Closed-walk bounds for the Γ-matrix Kitaev model on a five-coordinated tetragonal net, K = (1, 1, 1)

Spins 3/2, each with five anticommuting Hermitian matrices Γ that square to 1, sit on an infinite five-coordinated tetragonal net. Its 3D cell has eight sites (A1 to A8), and A3(−1,−1,0) is A3 shifted by (−1,−1,0) cells. Each cell's 20 bonds form three symmetry classes:
class 1, K₁ = 1: A1–A3(−1,−1,0), A2–A6(−1,1,0), A4–A8(0,1,0), A5–A7 (making dimers)
class 2, K₂ = 1: A1–A2, A1–A6, A2–A3, A3–A6, A4–A5(0,0,1), A4–A7(1,1,1), A5–A8(1,0,−1), A7–A8(0,−1,−1) (making squares)
class 3, K₃ = 1: A1–A8, A1–A8(0,−1,0), A2–A5, A2–A5(−1,0,0), A3–A4, A3–A4(0,−1,0), A6–A7, A6–A7(1,0,0) (making chains)
A site uses a different Γ for each of its bonds in H = Σ K ΓᵢΓⱼ. Bound the ground-state energy per site, e, without assuming a flux sector.

Bounds are rounded outwards (lower ones down, upper ones up). Gaps come from the printed bounds.

Kitaev's mapping turns H into free Majorana fermions with conserved bond signs uᵢⱼ = −uⱼᵢ = ±1. For the best signs, e = −⟨|ε|⟩/2, averaged over the eigenvalues ε of Mᵢⱼ = iKuᵢⱼ. Row sums show |ε| ≤ 5. The moments μₙ = ⟨εⁿ⟩ count closed walks, and odd loops cancel against their reverses. Let w₁, w₂ be the mean product of iu around these loops, from −1 (π flux) to 1:
w₁: A1–A2–A3–A6, two squares a cell
w₂: A2–A5–A7–A6(−1,0,0)–A7(−1,0,0)–A5(−1,0,0), four hexagons a cell
With ΣK² = 5 at A1,
  μ₂ = 5
  μ₄ = 45 + 2w₁
  μ₆ = 485 + 48w₁ + 6w₂
  μ₈ = 5727 + 896w₁ + 192w₂ + 292v
where −1 ≤ v ≤ 1 averages the 146 further loops a cell that 8 steps can trace.

Cauchy–Schwarz gives e ≥ −√μ₂/2 ≥ −1.1181. An even polynomial that touches t = |ε| from above at 3/2 and 7/2 uses more:
  53361 + 36892t² − 2192t⁴ + 64t⁶ − 84000t = (2t − 3)²(2t − 7)²(121 + 40t + 4t²) ≥ 0.
Averaging gives 84000⟨|ε|⟩ ≤ 170221 − 1312w₁ + 384w₂, which is at most 171917, at w₁ = −1 and w₂ = 1. So e ≥ −171917/168000 > −1.0234.

For a trial sector, take u = 1 along each bond as listed, but −1 on A1–A2, A2–A3, A4–A7(1,1,1), A1–A8(0,−1,0), A6–A7(1,0,0), A2(0,0,1)–A6(−1,1,1), A4(0,0,1)–A7(1,1,2), A2(0,0,1)–A5(0,0,1) and A3(0,0,1)–A4(0,0,1), repeated by (1,1,0), (1,0,−1) and (1,−1,0). Then w₁ = −1 and w₂ = 1, and this sector has μ₄ = 43 and μ₆ = 443. Hölder's inequality gives e ≤ −√(μ₂³/μ₄)/2 ≤ −0.8524, and polynomials under |ε| of degree 8 and 32 give −0.9434 and −0.9908. An uncertified band sum is −0.9938.

Any even polynomial above |ε| on [0, 5] bounds e from below once every loop is given its worst flux. A linear program picks one of each degree, and Sturm's theorem checks it. The last two columns describe the uncertified optimum, and like the gap they use the loop relations.
degree | loop types | e ≥ | with loop relations | relative gap to −0.9908 | touches at t | w₁, w₂
2 | 0 | −1.1181 | −1.1181 | 13% | 2.2 | –
4 | 1 | −1.0765 | −1.0765 | 8.6% | 2.0, 5.0 | −1
6 | 2 | −1.0211 | −1.0211 | 3.1% | 1.4, 3.3 | −1, 1
8 | 23 | −1.0211 | −1.0179 | 2.7% | 1.3, 3.2, 5.0 | −1, 1
10 | 164 | −1.0211 | −1.0082 | 1.8% | 1.1, 2.5, 3.5 | −0.94, 1
The 1602 loop relations at degree 10 are among the linear inequalities that follow when two loops' signs fix that of a third.

The best lower bound is the table's entry for degree 10 with loop relations, from a separate polynomial that isn't printed. So −1.0082 ≤ e ≤ −0.9908. The 0.0174 between the bounds is too wide for this energy argument to fix the sign of w₁ or w₂.